Pair creation of bosons on a square with a triangular roof

The a are boson annihilation operators. Enclose the lowest eigenvalue E₀ of
  (a) H = 4a₁†a₁ + 4a₂†a₂ + 4a₃†a₃ + 4a₄†a₄ + 4a₅†a₅ + (a₁a₂ + a₁a₄ + a₁a₅ + a₂a₃ + a₂a₅ + a₃a₄ + h.c.)
  (b) H = 8a₁†a₁ + 10a₂†a₂ + 9a₃†a₃ + 8a₄†a₄ + 8a₅†a₅ − (2a₁a₂ − 4a₁a₄ + 2a₁a₅ − 4a₂a₃ + 2a₂a₅ − 4a₃a₄ + h.c.)
  (c) H = 7a₁†a₁ + 7a₂†a₂ + 7a₃†a₃ + 7a₄†a₄ + 7a₅†a₅ + (a₁a₂ + a₁a₄ + a₁a₅ + a₂a₃ + a₂a₅ + a₃a₄ + h.c.)

Bounds are rounded outwards (lower ones down, upper ones up). Percentages come from the rounded numbers as printed.

(a) Write |A|² for A†A, and share each pair term between the squares of its two sites:
  |6a₁ + a₂† + a₄† + a₅†|² = 3 + 36a₁†a₁ + a₂†a₂ + a₄†a₄ + a₅†a₅ + (6a₁a₂ + 6a₁a₄ + 6a₁a₅ + a₄†a₂ + a₅†a₂ + a₅†a₄ + h.c.)
  |a₁† + 6a₂ + a₃† + a₅†|² = 3 + a₁†a₁ + 36a₂†a₂ + a₃†a₃ + a₅†a₅ + (6a₁a₂ + a₃†a₁ + a₅†a₁ + 6a₂a₃ + 6a₂a₅ + a₅†a₃ + h.c.)
  |a₂† + 6a₃ + a₄†|² = 2 + a₂†a₂ + 36a₃†a₃ + a₄†a₄ + (6a₂a₃ + a₄†a₂ + 6a₃a₄ + h.c.)
  |a₁† + a₃† + 6a₄|² = 2 + a₁†a₁ + a₃†a₃ + 36a₄†a₄ + (a₃†a₁ + 6a₁a₄ + 6a₃a₄ + h.c.)
  |a₁† + a₂† + 6a₅|² = 2 + a₁†a₁ + a₂†a₂ + 36a₅†a₅ + (a₂†a₁ + 6a₁a₅ + 6a₂a₅ + h.c.)
Subtracting these from H with weights 1/12, 1/12, 1/12, 1/12, 1/12 leaves R, where
  12R = −12 + 9a₁†a₁ + 9a₂†a₂ + 10a₃†a₃ + 10a₄†a₄ + 10a₅†a₅ − (a₂†a₁ + 2a₃†a₁ + a₅†a₁ + 2a₄†a₂ + a₅†a₂ + a₅†a₃ + a₅†a₄ + h.c.).
Its quadratic part is diagonally dominant, hence nonnegative, so E₀ ≥ −1.

For an upper bound, take (9 − a₁†a₂† − a₁†a₄† − a₁†a₅† − a₂†a₃† − a₂†a₅† − a₃†a₄†)|0⟩. With amplitudes v₀ and vᵢⱼ, pair couplings g and frequencies ω, the energy is 2v₀Σ gᵢⱼvᵢⱼ + Σ (ωᵢ + ωⱼ)vᵢⱼ² over the squared norm. So ⟨H⟩ = [18·(−6) + 8 + 8 + 8 + 8 + 8 + 8]/87 = −20/29 ≤ −0.6896.

Hence −1 ≤ E₀ ≤ −0.6896, a gap of 45% of the trial energy's depth below the vacuum (at 0). Numerically (uncertified) E₀ ≈ −0.8166, so the lower bound has 59% of the slack.

(b) Take
  |6a₁ − a₂† + 2a₄† − a₅†|² = 6 + 36a₁†a₁ + a₂†a₂ + 4a₄†a₄ + a₅†a₅ − (6a₁a₂ − 12a₁a₄ + 6a₁a₅ + 2a₄†a₂ − a₅†a₂ + 2a₅†a₄ + h.c.)
  |−a₁† + 9a₂ + 2a₃† − a₅†|² = 6 + a₁†a₁ + 81a₂†a₂ + 4a₃†a₃ + a₅†a₅ − (9a₁a₂ + 2a₃†a₁ − a₅†a₁ − 18a₂a₃ + 9a₂a₅ + 2a₅†a₃ + h.c.)
  |2a₂† + 7a₃ + 2a₄†|² = 8 + 4a₂†a₂ + 49a₃†a₃ + 4a₄†a₄ + (14a₂a₃ + 4a₄†a₂ + 14a₃a₄ + h.c.)
  |a₁† + a₃† + 3a₄|² = 2 + a₁†a₁ + a₃†a₃ + 9a₄†a₄ + (a₃†a₁ + 3a₁a₄ + 3a₃a₄ + h.c.)
  |−a₁† − a₂† + 7a₅|² = 2 + a₁†a₁ + a₂†a₂ + 49a₅†a₅ + (a₂†a₁ − 7a₁a₅ − 7a₂a₅ + h.c.)
Subtracting these from H with weights 1/6, 1/9, 1/7, 2/3, 1/7 leaves R, where
  126R = −558 + 136a₁†a₁ + 15a₂†a₂ + 112a₃†a₃ + 96a₄†a₄ + 91a₅†a₅ − (18a₂†a₁ + 56a₃†a₁ + 14a₅†a₁ + 30a₄†a₂ + 21a₅†a₂ − 28a₅†a₃ − 42a₅†a₄ + h.c.).
The quadratic part of 126R is 7|−2a₁ + 4a₃ + a₅|² + 3|6a₁ − a₂|² + (3/4)|4a₂ − 10a₄ − 7a₅|² + (21/4)|2a₄ − a₅|² + 42|a₅|², so E₀ ≥ −31/7 ≥ −4.4286.

For an upper bound, take (10 + a₁†a₂† − 2a₁†a₄† + a₁†a₅† − 2a₂†a₃† + a₂†a₅† − 2a₃†a₄†)|0⟩. So ⟨H⟩ = [20·(−30) + 18 + 16·4 + 16 + 19·4 + 18 + 17·4]/115 = −68/23 ≤ −2.9565.

Hence −4.4286 ≤ E₀ ≤ −2.9565, a gap of 50% of the trial energy's depth below the vacuum (at 0). Numerically E₀ ≈ −3.9998, so the upper bound has 71% of the slack.

(c) Take
  |12a₁ + a₂† + a₄† + a₅†|² = 3 + 144a₁†a₁ + a₂†a₂ + a₄†a₄ + a₅†a₅ + (12a₁a₂ + 12a₁a₄ + 12a₁a₅ + a₄†a₂ + a₅†a₂ + a₅†a₄ + h.c.)
  |a₁† + 12a₂ + a₃† + a₅†|² = 3 + a₁†a₁ + 144a₂†a₂ + a₃†a₃ + a₅†a₅ + (12a₁a₂ + a₃†a₁ + a₅†a₁ + 12a₂a₃ + 12a₂a₅ + a₅†a₃ + h.c.)
  |a₂† + 12a₃ + a₄†|² = 2 + a₂†a₂ + 144a₃†a₃ + a₄†a₄ + (12a₂a₃ + a₄†a₂ + 12a₃a₄ + h.c.)
  |a₁† + a₃† + 12a₄|² = 2 + a₁†a₁ + a₃†a₃ + 144a₄†a₄ + (a₃†a₁ + 12a₁a₄ + 12a₃a₄ + h.c.)
  |a₁† + a₂† + 12a₅|² = 2 + a₁†a₁ + a₂†a₂ + 144a₅†a₅ + (a₂†a₁ + 12a₁a₅ + 12a₂a₅ + h.c.)
Subtracting these from H with weights 1/24, 1/24, 1/24, 1/24, 1/24 leaves R, where
  24R = −12 + 21a₁†a₁ + 21a₂†a₂ + 22a₃†a₃ + 22a₄†a₄ + 22a₅†a₅ − (a₂†a₁ + 2a₃†a₁ + a₅†a₁ + 2a₄†a₂ + a₅†a₂ + a₅†a₃ + a₅†a₄ + h.c.).
Its quadratic part is diagonally dominant, hence nonnegative, so E₀ ≥ −1/2 = −0.5.

For an upper bound, take (14 − a₁†a₂† − a₁†a₄† − a₁†a₅† − a₂†a₃† − a₂†a₅† − a₃†a₄†)|0⟩. So ⟨H⟩ = [28·(−6) + 14 + 14 + 14 + 14 + 14 + 14]/202 = −42/101 ≤ −0.4158.

Hence −0.5 ≤ E₀ ≤ −0.4158, a gap of 20% of the trial energy's depth below the vacuum (at 0). Numerically E₀ ≈ −0.4394, so the lower bound has 72% of the slack.